Energy bounds for the spin-1 Heisenberg chain with nickel-mean bonds

An infinite chain has spins Sₙ of length 1 (ħ = 1). A bond of type A adds Sₙ·Sₙ₊₁ to H, and one of type B adds −0.5 Sₙ·Sₙ₊₁. Each site adds (Sᶻₙ)². The letters are those of the infinite word that A → ABBB, B → A generates. Bound the ground-state energy per site, e.

Bounds are rounded outwards (lower ones down, upper ones up). Gaps come from the printed bounds.

The word begins ABBBAAAABBBABBBABBBABBBA. The letter counts transform by [[1, 1], [3, 0]], with leading eigenvalue (1 + √13)/2, so A and B have frequencies (−1 + √13)/6 and (7 − √13)/6. Counting longer words in the substituted ones gives theirs likewise. Share each term equally among the windows of three spins that hold it. H is the sum of the windows' operators, so e is at least the mean of their lowest levels.

bonds | frequency | operator | lowest level
AA | (−5 + 2√13)/9 | 0.5 S₁·S₂ + 0.5 S₂·S₃ + (1/3) (Sᶻ₁)² + (1/3) (Sᶻ₂)² + (1/3) (Sᶻ₃)² | −1.0631
AB | (7 − √13)/18 | 0.5 S₁·S₂ − 0.25 S₂·S₃ + (1/3) (Sᶻ₁)² + (1/3) (Sᶻ₂)² + (1/3) (Sᶻ₃)² | −0.7208
BA | (7 − √13)/18 | −0.25 S₁·S₂ + 0.5 S₂·S₃ + (1/3) (Sᶻ₁)² + (1/3) (Sᶻ₂)² + (1/3) (Sᶻ₃)² | −0.7208
BB | (7 − √13)/9 | −0.25 S₁·S₂ − 0.25 S₂·S₃ + (1/3) (Sᶻ₁)² + (1/3) (Sᶻ₂)² + (1/3) (Sᶻ₃)² | −0.2442

So e ≥ −0.6252.

From above, cut the chain into blocks in symmetrized ground states, so that cut bonds average to zero. For example, open blocks have ground energies −1.000 for A, −0.186 for B, −2.641 for AAA, −1.954 for AAB, −1.349 for ABB, −1.326 for BAB and −0.566 for BBB. Optimized cuts give e ≤ −0.311 for blocks of up to 2 spins, −0.400 for 4, −0.455 for 6, −0.465 for 8 and −0.471 for 10. With up to six, the main blocks are BBABB (43% of the spins), BAAAA (18%) and AAAAB (18%). After 8 substitutions A and B become blocks of 1159 and 508 spins that tile the chain with the frequencies of A and B. On them, matrix-product states of bond dimension 16 have energies of at most −573.33 and −247.98, so the mean energy over the mean length gives e ≤ −0.492.

In the optimized lower bounds below, each window may pass to the next any operator on their common spins, which can beat the shares printed above. A gap is the distance to −0.492, as a fraction of that bound's depth below the infinite-temperature energy of 2/3.

spins | words | equal shares | gap | optimized | gap | time
3 | 4 | −0.6252 | 11% | −0.578 | 7.4% | 0.4 s
4 | 7 | −0.587 | 8.2% | −0.533 | 3.5% | 2 s
5 | 9 | −0.564 | 6.2% | −0.512 | 1.7% | 21 s

Hence −0.512 ≤ e ≤ −0.492. The lower bound comes from the optimized windows of five spins in this table, by a separate certificate that is not printed.